Free energy of the Ising ferromagnet on a three-dimensional net with coordination 6 and 8

The infinite net has sites A, B and C in each cell (x,y,z). The bonds are A–B, A–B(1,0,0), A–B(1,1,0), A–B(1,0,−1), A–C, A–C(0,1,−1), B–C, B–C(0,1,0), B–C(0,0,−1), B–C(0,1,−1) and their translates, where a bare letter means cell 0. Each site has a spin + or −, and δᵢⱼ is 1 for equal spins and 0 otherwise. The Boltzmann weight has a factor (5/4)^δᵢⱼ for each bond. Up to a shift of the energy's zero, that is H = −ΣJσᵢσⱼ with βJ = 0.112. Z sums these weights on a box of N sites with free boundaries. Bound p = lim (ln Z)/N, which is −βf per site.

Bounds are rounded outwards (lower ones down, upper ones up). Gaps and percentages come from the printed numbers.

The best product state found is uniform. By Gibbs–Bogoliubov, p is at least any state's entropy plus its mean log weight, here ln 2 + (5/3) ln(5/4), so p ≥ 1.0650.

Order the sites by z, then y, then x, then letter, and write the weight as a product of one factor W per site, which depends on that site and on a few earlier ones, its shield. Summing over the last site turns its W into a number R(shield), and so on backwards, so each site multiplies Z by between min R and max R. Moving a positive factor from some sites in one W to their translates in another leaves p unchanged, and can make R more even. Each site is numbered 0, and its shield 1, 2, … is the first k of its list, but always includes those before the semicolon, with which it interacts.
A: C(0,1,−1), B(1,0,−1); C(1,1,−1), C(1,2,−1), B(0,−1,0), A(−1,0,0), A(−1,−1,0), C(0,0,−1), A(0,−1,0), C(1,0,−1), B(1,−1,0), C(0,2,−1)
B: A, A(−1,0,0), A(−1,−1,0), C(0,1,−1), C(0,0,−1); B(0,−1,0), C(0,2,−1), C(−1,0,0), B(−1,0,0), C(0,−1,0), B(1,−1,0), B(1,1,−1)
C: B, A, B(0,−1,0); C(0,−1,0), B(1,−1,0), C(−1,0,0), C(−1,−1,0), C(1,−1,0), B(0,−2,0), C(0,−2,0), C(0,2,−1), C(1,1,−1)
Shield states are listed up to reversing all spins.

With nothing moved, only the sites that interact with site 0 matter.
A: W = (5/4)^(δ₀₁ + δ₀₂), so R(++) = 25/16 + 1 = 41/16, R(+−) = 2×5/4 = 5/2.
B: W = (5/4)^(δ₀₁ + δ₀₂ + δ₀₃ + δ₀₄ + δ₀₅), so R(+++++) = 3.052 + 1 = 4.052, R(++++−) = R(+++−+) = R(++−++) = R(+−+++) = R(+−−−−) = 2.441 + 1.250 = 3.691, and otherwise R = 3.516.
C: W = (5/4)^(δ₀₁ + δ₀₂ + δ₀₃), so R(+++) = 125/64 + 1 = 189/64, R(++−) = R(+−+) = R(+−−) = 25/16 + 5/4 = 45/16.
Hence, rounding outwards, 5/2 × 3.515 × 45/16 ≤ e^(3p) ≤ 41/16 × 4.052 × 189/64, and 1.069 ≤ p ≤ 1.142.

At k = 4, move factors from 1,4 of B to 0,1 of A; 2,4 of B to 0,3 of A and 3,4 of B to 0,4 of A.
A: W = (5/4)^(δ₀₁ + δ₀₂) · (28/27)^(δ₀₁ + δ₀₃ + δ₀₄), so R(++++) = 1.743 + 1 = 2.743, R(+++−) = R(++−+) = 1.680 + 1.037 = 2.717, R(++−−) = 1.6204 + 1.0754 ≈ 2.696, R(+−++) = 1.394 + 1.250 = 2.644, R(+−+−) = R(+−−+) = R(+−−−) = 1.3443 + 1.2963 ≈ 2.641.
B: W = (5/4)^(δ₀₁ + δ₀₂ + δ₀₃ + δ₀₄ + δ₀₅) · (27/28)^(δ₁₄ + δ₂₄ + δ₃₄), so R(+++++) = 3.633, R(++++−) = 3.310, R(+++−+) = 2.441 + 1.250 = 3.691, R(+++−−) = 3.516, R(++−++) = R(+−+++) = R(+−−−−) = 3.432, R(++−+−) = R(+−++−) = R(+−−−+) = 1.816 + 1.453 = 3.269, and otherwise R = 3.390.
C: W = (5/4)^(δ₀₁ + δ₀₂ + δ₀₃), so R(++++) = R(+++−) = 125/64 + 1 = 189/64, and otherwise R = 45/16.
Hence, rounding outwards, 2.640 × 3.268 × 45/16 ≤ e^(3p) ≤ 2.743 × 3.692 × 189/64, and 1.063 ≤ p ≤ 1.133.

Next, arbitrary moved factors are optimized for each side separately, the lower one by a local search. The upper bound is then the Markov entropy decomposition, which replaces the entropy per site by that of a site given its shield. Gaps are relative to Δ = p − 1.0651, the gain over uniformly random states, which is 0.0224 at the midpoint of the best bounds.
k | shield states | p ≥ | p ≤ | gap/Δ | time
2 | 22 | 1.069 | 1.123 | 241% | 0.09 s
3 | 24 | 1.069 | 1.115 | 205% | 0.09 s
4 | 32 | 1.069 | 1.112 | 192% | 0.1 s
5 | 48 | 1.072 | 1.109 | 165% | 0.1 s
6 | 96 | 1.076 | 1.100 | 107% | 0.2 s
8 | 384 | 1.080 | 1.096 | 71% | 0.3 s
10 | 1,536 | 1.0844 | 1.0910 | 29% | 0.9 s
12 | 6,144 | 1.0851 | 1.0898 | 21% | 5 s

Adding A(−1,0,0) for A, B(0,−1,0) for B and C(−1,0,0) for C at k = 6 divides the gap by 1.5, while adding C(1,2,−1) for A and C(0,−1,0) for C at k = 4 removes 6.5% of it. The Bethe approximation, 1.0858, is not excluded by the bounds. At k = 8, the upper bound is 1.142 with nothing moved, no better with one-site factors and 1.096 with pairs, as with all factors.

The local distribution that attains the k = 12 upper bound has, uncertified, ⟨δᵢⱼ⟩ = 0.575, against 0.500 in the product state. With the weight (5/4)^(δᵢⱼ) changed to w^(δᵢⱼ), w = 25/22 gives p ≤ 0.9136 and w = 11/8 gives p ≤ 1.2817. As p is convex in ln w, with slope (10/3)⟨δᵢⱼ⟩, chords to p ≥ 1.0851 prove 0.539 ≤ ⟨δᵢⱼ⟩ ≤ 0.619, averaged over bonds. For the entropy s = p − (10/3)⟨δᵢⱼ⟩ ln(5/4) that means 0.624 ≤ s ≤ 0.689, out of ln 2 = 0.693.